Ising model on the star lattice, with J₁, J₂, J₄, W and h

The infinite star lattice has sites (0,−5), (−5,0), (5,0), (3,1), (1,3), (0,5), repeated with periods (4,4) and (−4,8), with metric R² = x² + xy + y². Each site has a spin σ = ±1, and H = Σ J σᵢσⱼ + Σ W σᵢσⱼσₖ − Σ h σᵢ, counting each pair once, with couplings labelled by symmetry class. W acts on every image of the triangle (5,0), (3,1), (1,3) (2 per site).

class | R² | example | pairs per site
1 | 3 | (5,0) to (3,1) | 1
2 | 4 | (3,1) to (1,3) | 1/2
4 | 25 | (5,0) to (0,5) | 1

Bound the ground-state energy per site, E₀, for (J₁, J₂, J₄, W, h) = (3, 1, 1, −1, 1), (6, 5, −2, 3, 2) and (3, 1, 1, 1, 11).

With spatial averages M = ⟨σ⟩, C = ⟨σᵢσⱼ⟩ and T = ⟨σᵢσⱼσₖ⟩, the energy per site is E = J₁C₁ + (1/2)J₂C₂ + J₄C₄ + 2WT − hM. An inequality that holds in every state of a small cluster can be averaged over all the cluster's symmetry images. That makes it a linear constraint on these moments in any configuration, periodic or not. Below, a, b, c, … are the values on a cluster's sites, in order, and brackets give the classes of their pairs. Each step adds a constraint that the last optimum violates, and minimizes E again. The steps were picked from a wider search, with the final certificate known.

For (3, 1, 1, −1, 1), E = −M + 3C₁ + (1/2)C₂ + C₄ − 2T. Term by term, E ≥ −15/2 at the moments (M, C₁, C₂, C₄, T) = (1, −1, −1, −1, 1).
On the pair a (3,1), b (1,3) [in class 2], L₁ = ⟨(1−a)(1−b)⟩ = 1 − 2M + C₂ ≥ 0. It was −2 at the last optimum; now linear programming gives E ≥ −13/2 at (1, −1, 1, −1, 1).
On the equilateral triangle a (4,−1), b (5,0), c (3,1) [all pairs in class 1], ⟨(a+b+c)²⟩ = 3 + 6C₁ ≥ 1, as the sum is odd, so L₂ = 1 + 3C₁ ≥ 0. It was −2; now E ≥ −9/2 at (1, −1/3, 1, −1, 1).
On (5,0), (3,1), (1,3) [ab in class 1; abc in T], ⟨(1−a)(1−b)(1−c) + (1+a)(1+b)(1−c)⟩ = 2 − 2M + 2C₁ − 2T, so L₃ = 1 − M + C₁ − T ≥ 0. It was −4/3; now E ≥ −25/6 at (−1/3, −1/3, −1, −1, 1).
On (5,0), (0,5) [in class 4], L₄ = ⟨(1+a)(1+b)⟩ = 1 + 2M + C₄ ≥ 0. It was −2/3; now E ≥ −23/6 at (0, −1/3, −1, −1, 2/3).
On (5,0), (3,1), (1,3) [bc in class 2; abc in T], ⟨(1−a)(1−b)(1−c) + (1−a)(1+b)(1+c)⟩ = 2 − 2M + 2C₂ − 2T, so L₅ = 1 − M + C₂ − T ≥ 0. It was −2/3; now E ≥ −7/2 at (0, −1/3, −1/3, −1, 2/3).
On a (5,0), b (3,1), c (1,3), d (0,5), add these lines, whose means follow the arrows:
  ad → C₄
  −(abc + bcd) → −2T
Over 2⁴ states the least sum is −1, so L₆ = 1 + C₄ − 2T ≥ 0. It was −4/3; now E ≥ −5/2 at (2/3, −1/3, 1/3, −1, 0).
The certificate is E + 5/2 = (1/2)L₁ + L₂ + L₆, in which no term is negative. From above, a search of periodic cells suggests σ = −1 only at (3,−4), (−1,−3), (4,−1), (5,0), (−4,1), (1,3), (−3,4), (7,5), (0,7), with periods (12,0), (0,12) (18-site cell). Per cell 12 of 18, 9 of 9 and 18 of 18 pairs are antiparallel, and the moments are (0, −1/3, −1, −1, 0), so E₀ = −5/2.
Relative to the ordering energy (a uniformly random configuration’s energy minus this one’s), 5/2, the gap went 200%, 160%, 80%, 67%, 53%, 40%, 0, and dropping one constraint reopens it to 13% (L₁), 80% (L₂) or 40% (L₆). The simpler choice of σ = −1 only where x ≡ 0 mod 2 (6-site cell) has moments (1/3, −1/3, 1, −1/3, 1/3), so the certificate's nonzero term is L₁ = 4/3, and it lies (1/2)·(4/3) = 2/3 above the lower bound.

For (6, 5, −2, 3, 2), E = −2M + 6C₁ + (5/2)C₂ − 2C₄ + 6T. With L₁ to L₆, E ≥ −25/2 at (0, −1/3, −1, 1, −1).
On the sites of L₅, ⟨(1+a)(1−b)(1−c) + (1+a)(1+b)(1+c)⟩ = 2 + 2M + 2C₂ + 2T, so L₇ = 1 + M + C₂ + T ≥ 0. It was −1; now E ≥ −23/2 at (1/3, −1/3, −1/3, 1, −1).
On a (4,−1), b (5,0), c (3,1), d (1,3), add:
  ab → C₁
  acd + bcd → 2T
Over 2⁴ states the least sum is −1, so L₈ = 1 + C₁ + 2T ≥ 0. It was −4/3; now E ≥ −49/6 at (1/9, −1/3, −7/9, 1, −1/3).
On a (5,0), b (0,5), c (1,3), d (3,1) [bc, da in class 1; cd in 2; ab in 4], one of a = b, b ≠ c, c ≠ d, d ≠ a must fail. Their failure rates obey (1 − C₄)/2 + 2(1 + C₁)/2 + (1 + C₂)/2 ≥ 1, or L₉ = 2 + 2C₁ + C₂ − C₄ ≥ 0. It was −4/9; now E ≥ −15/2 at (1/3, −1/3, −1/3, 1, −1/3).
On the sites of L₆, add:
  −(a + d) − 2(b + c) → −6M
  2(ab + cd) → 4C₁
  2bc → 2C₂
  −2ad → −2C₄
  −(abc + bcd) → −2T
Over 2⁴ states the least sum is −4, so L₁₀ = 2 − 3M + 2C₁ + C₂ − C₄ − T ≥ 0. It was −2/3, but (1/7, −1/7, −5/7, 1, −3/7) still reaches −15/2.
On a (1,−4), b (−4,1), c (3,1), d (−4,3), e (1,3), add:
  2bd + ce → 3C₂
  −ab − 2de → −3C₄
  ac − be → 0, in a further class 7, with R² = 39
Over 2⁵ states the least sum is −4, so L₁₁ = 4 + 3C₂ − 3C₄ ≥ 0. It was −8/7; now E ≥ −131/18 at (1/9, −1/3, −7/9, 5/9, −1/3).
The certificate is E + 131/18 = (1/2)L₁ + (13/18)L₂ + (19/6)L₈ + (1/3)L₁₀ + (5/9)L₁₁. Take σ = −1 only where 8x + y ≡ 1, 4, 5, 8, 19, 31, 32, 35 mod 36 (18-site cell). Per cell 12 of 18, 8 of 9 and 4 of 18 pairs are antiparallel, which matches the optimum, so E₀ = −131/18.
Relative to the ordering energy, 131/18, the gap went 72%, 58%, 12%, 3.1%, 3.1%, 0, and dropping one constraint reopens it to 58% (L₈), 3.1% (L₁₀) or 3.1% (L₁₁). Dropping just L₁ or L₂ costs nothing. For general couplings the multipliers are (J₂ + 2J₄)/2 on L₁, (6J₁ + 5J₂ + 10J₄ − 6W − 5h)/18 on L₂, (6W + h − J₂ − 2J₄)/6 on L₈, (h − J₂ − 2J₄)/3 on L₁₀ and (J₂ − J₄ − h)/9 on L₁₁. Varying W alone, the proof holds for −1/6 ≤ W ≤ 31/6. Below −1/6 the structure is beaten by σ = −1 only where x − y ≡ 1, 2 mod 6 (6-site cell), with moments (0, −1/3, −1, 1/3, 0).

For (3, 1, 1, 1, 11), E = −11M + 3C₁ + (1/2)C₂ + C₄ + 2T. With L₁ to L₁₁, E ≥ −79/6 at (1, −1/3, 1, −1, −1/3).
On (5,0), (3,1) [in class 1], L₁₂ = ⟨(1−a)(1−b)⟩ = 1 − 2M + C₁ ≥ 0. It was −4/3; now E ≥ −21/2 at (1, 1, 1, −1, −1).
On the sites of L₄, L₁₃ = ⟨(1−a)(1−b)⟩ = 1 − 2M + C₄ ≥ 0. It was −2; now E ≥ −17/2 at (1, 1, 1, 1, −1).
On the sites of L₃, ⟨(1−a)(1+b)(1−c) + (1+a)(1−b)(1−c)⟩ = 2 − 2M − 2C₁ + 2T, so L₁₄ = 1 − M − C₁ + T ≥ 0. It was −2; now E ≥ −13/2 at (1/2, 0, 0, 0, −1/2).
On a (0,−5), b (5,−5), c (1,−4), d (3,−4), e (−1,−3), f (4,−3), g (−3,−1), k (4,−1), l (−5,0), m (5,0), o (−4,1), p (3,1), r (−4,3), s (1,3), t (−3,4), u (−1,4), v (−5,5), w (0,5), add:
  −(c + d + e + f + g + k + o + p + r + s + t + u) − 2(a + b + l + m + v + w) → −24M
  −2(cd + eg + fk + or + ps + tu) → −12C₂
  ab + al + bm + lv + mw + vw → 6C₄
  2(acd + aeg + bcd + bfk + egl + fkm + lor + mps + orv + psw + tuv + tuw) + cde + cdf + ceg + dfk + ego + fkp + gor + kps + ort + psu + rtu + stu → 36T
Over 2¹⁸ states the least sum is −26, so L₁₅ = 13 − 12M − 6C₂ + 3C₄ + 18T ≥ 0. It was −2; now E ≥ −113/18 at (5/9, 1/9, 1/9, 1/9, −1/3).
The certificate is E + 113/18 = (7/6)L₁ + 3L₁₂ + (2/3)L₁₃ + (1/9)L₁₅. Take σ = −1 only where 7x + y ≡ 1, 2, 10, 18, 19 mod 24 (36-site cell). Per cell 20 of 36, 10 of 18 and 20 of 36 pairs are antiparallel, and the moments are (4/9, −1/9, −1/9, −1/9, −4/9), so E₀ = −113/18.
Relative to the ordering energy, 113/18, the gap went 110%, 67%, 35%, 3.5%, 0, and dropping one constraint reopens it to 12% (L₁), 21% (L₁₂), 14% (L₁₃) or 3.5% (L₁₅). The simpler choice of σ = −1 only at (0,−5), (4,−3), (−3,−1), (5,0), (−9,1), (1,3), (−5,5), with periods (8,8), (−8,16) (24-site cell) has moments (5/12, −1/6, −1/6, −1/6, −5/12), so the certificate's nonzero term is L₁₅ = 1, and it lies (1/9)·1 = 1/9 above the lower bound.

The searches whose results were kept took 1 s.